Consistent marginals for the spin-(½, 1) XXZ bond-alternating chain with off-diagonal exchange

Each cell n ∈ ℤ has spins aₙ and bₙ of lengths ½ and 1 (ħ = 1), and

H = Σₙ [aˣₙbˣₙ + aʸₙbʸₙ + 2 aᶻₙbᶻₙ − 0.5 (bˣₙaˣₙ₊₁ + bʸₙaʸₙ₊₁) − bᶻₙaᶻₙ₊₁ + 0.25 (aᶻₙbˣₙ + aˣₙbᶻₙ)].

Bound the ground-state energy per cell, e, by requiring a cluster's density matrix to look translation invariant.

Gaps and percentages come from the printed, rounded numbers, unless stated otherwise.

On the consecutive sites b₁, a₂, b₂, sharing each term equally among its copies gives

K = aˣ₂bˣ₂ + aʸ₂bʸ₂ + 2 aᶻ₂bᶻ₂ − (1/2) (bˣ₁aˣ₂ + bʸ₁aʸ₂) − bᶻ₁aᶻ₂ + (1/4) (aᶻ₂bˣ₂ + aˣ₂bᶻ₂),

whose translates add up to H. The lowest of the 18 levels of K is −1.74561. So e ≥ −1.7457 (bounds are verified and rounded outwards). Averaged over translations, the true state has the same reduced density matrix (marginal) on b₁ and b₂, and minimizing ⟨K⟩ under that condition raises the bound to −1.7306. To see what matters, each row below requires one more operator to have the same mean on all its copies in the cluster. Each was picked for its gain and simplicity, from up to 13 tried at that step.

operator | copies' means in the previous optimal density matrix | e ≥ | part of the full gain so far
(bᶻₙ)² | 0.98, 0.89 | −1.7309 | 98%

The multipliers of these conditions add terms that cancel between translates. Rounded, they give the certificate

K′ = aˣ₂bˣ₂ + aʸ₂bʸ₂ + 2 aᶻ₂bᶻ₂ − 0.5 (bˣ₁aˣ₂ + bʸ₁aʸ₂) − bᶻ₁aᶻ₂ + 0.25 (aᶻ₂bˣ₂ + aˣ₂bᶻ₂) + 0.25 (bᶻ₁)² − 0.25 (bᶻ₂)².

The lowest of the 18 levels of K′ is −1.7309. So e ≥ −1.7309. The full −1.7306 uses all the conditions, in a separate certificate.

On b₁…b₃, equal shares give −1.7256, and equal marginals on b₁a₂b₂ and b₂a₃b₃ give −1.7088.

operator | copies' means in the previous optimal density matrix | e ≥ | part of the full gain so far | lost if only this row is dropped (from unrounded values)
(bᶻₙ)² | 0.99, 0.91, 0.89 | −1.7140 | 69% | 31%
bˣₙaᶻₙ₊₁ | 0.15, 0.06 | −1.7112 | 86% | 12%
bᶻₙaᶻₙ₊₁ | 0.387, 0.377 | −1.7106 | 89% | 5%
bˣₙaˣₙ₊₁ + bʸₙaʸₙ₊₁ | 0.045, 0.034 | −1.7103 | 91% | 3%
bˣₙaˣₙ₊₁(bˣₙ₊₁)² | 0.027, 0.038 | −1.7102 | 92% | 1%
bˣₙaˣₙ₊₁ | 0.030, 0.022 | −1.7101 | 92% | 0.7%
aᶻₙbˣₙ | −0.037, −0.045 | −1.7100 | 93% | 0.5%

Rounded, the multipliers of these conditions give

K″ = 0.5 (aˣ₂bˣ₂ + aʸ₂bʸ₂) + 0.5 (aˣ₃bˣ₃ + aʸ₃bʸ₃) + aᶻ₂bᶻ₂ + aᶻ₃bᶻ₃ − 0.18 (bˣ₁aˣ₂ + bʸ₁aʸ₂) − 0.32 (bˣ₂aˣ₃ + bʸ₂aʸ₃) − 0.29 bᶻ₁aᶻ₂ − 0.71 bᶻ₂aᶻ₃ + 0.125 (aᶻ₂bˣ₂ + aˣ₂bᶻ₂) + 0.125 (aᶻ₃bˣ₃ + aˣ₃bᶻ₃) + 0.1 (bᶻ₁)² − 0.1 (bᶻ₂)² + 0.025 bˣ₁aᶻ₂ − 0.025 bˣ₂aᶻ₃ − 0.04 bˣ₁aˣ₂(bˣ₂)² + 0.04 bˣ₂aˣ₃(bˣ₃)² + 0.02 bˣ₁aˣ₂ − 0.02 bˣ₂aˣ₃ + 0.02 aᶻ₂bˣ₂ − 0.02 aᶻ₃bˣ₃.

The lowest of the 108 levels of K″ is −1.7109. So e ≥ −1.7109. The last row's −1.7100 uses the multipliers before rounding, and the full −1.7088 uses all the conditions, in separate certificates.

Matrix-product states of bond dimension χ give e ≤ −1.7041 (χ = 2), −1.70678 (χ = 4) and −1.70682 (χ = 8 to 32). The best product state found has −1.52028, so the correlation energy is about 0.18654. The table's three lower bounds impose no condition, equal means for the terms of H, and equal marginals. The gap from the third to −1.70682 is given relative to the correlation energy.

best cluster tried of each length | states | no condition | terms of H | marginals | gap | time
b₁a₂b₂ | 18 | −1.7457 | −1.7457 | −1.7306 | 13% | 0.02 s
b₁…a₃ | 36 | −1.764 | −1.7456 | −1.7305 | 13% | 0.03 s
b₁…b₃ | 108 | −1.7256 | −1.7142 | −1.7088 | 1.1% | 0.2 s
a₁…b₃ | 216 | −1.717 | −1.7089 | −1.70774 | 0.49% | 1 s

Hence −1.70774 ≤ e ≤ −1.70682. The lower bound comes from the marginals on a₁…b₃, by a separate certificate that is not printed. On a₁…b₃, operators outside H close 56% of the gap left at −1.7089.

uncertified mean | optimum on 3 spins | on 6 | trial state
aˣₙbˣₙ + aʸₙbʸₙ | −0.424 | −0.377 | −0.373
aᶻₙbᶻₙ | −0.442 | −0.455 | −0.456
bˣₙaˣₙ₊₁ + bʸₙaʸₙ₊₁ | 0.083 | 0.032 | 0.027
bᶻₙaᶻₙ₊₁ | 0.364 | 0.386 | 0.388
aᶻₙbˣₙ + aˣₙbᶻₙ | −0.068 | −0.079 | −0.080
(bᶻₙ)² | 0.888 | 0.914 | 0.916

The optimum has entropy 1.00 bits on b₁a₂b₂ but 1.38 on b₁, a drop that no translation-invariant state can have. On a₁…b₃ the drop is 0.049 bits.

With coefficient g on O = aᶻₙbˣₙ + aˣₙbᶻₙ, equal marginals within b₁…b₃ and freshly optimized trial states with χ ≤ 16 give:

g | e ≥ | e ≤ | product state | gap | ⟨O⟩ at the optimum | in the trial state
0.125 | −1.7014 | −1.6992 | −1.5052 | 1.1% | −0.040 | −0.040
0.25 | −1.7088 | −1.70682 | −1.52028 | 1.1% | −0.078 | −0.080
0.375 | −1.7209 | −1.7192 | −1.5443 | 0.97% | −0.116 | −0.118
0.5 | −1.7376 | −1.7361 | −1.5757 | 0.94% | −0.151 | −0.153
0.75 | −1.78363 | −1.78278 | −1.65533 | 0.67% | −0.216 | −0.218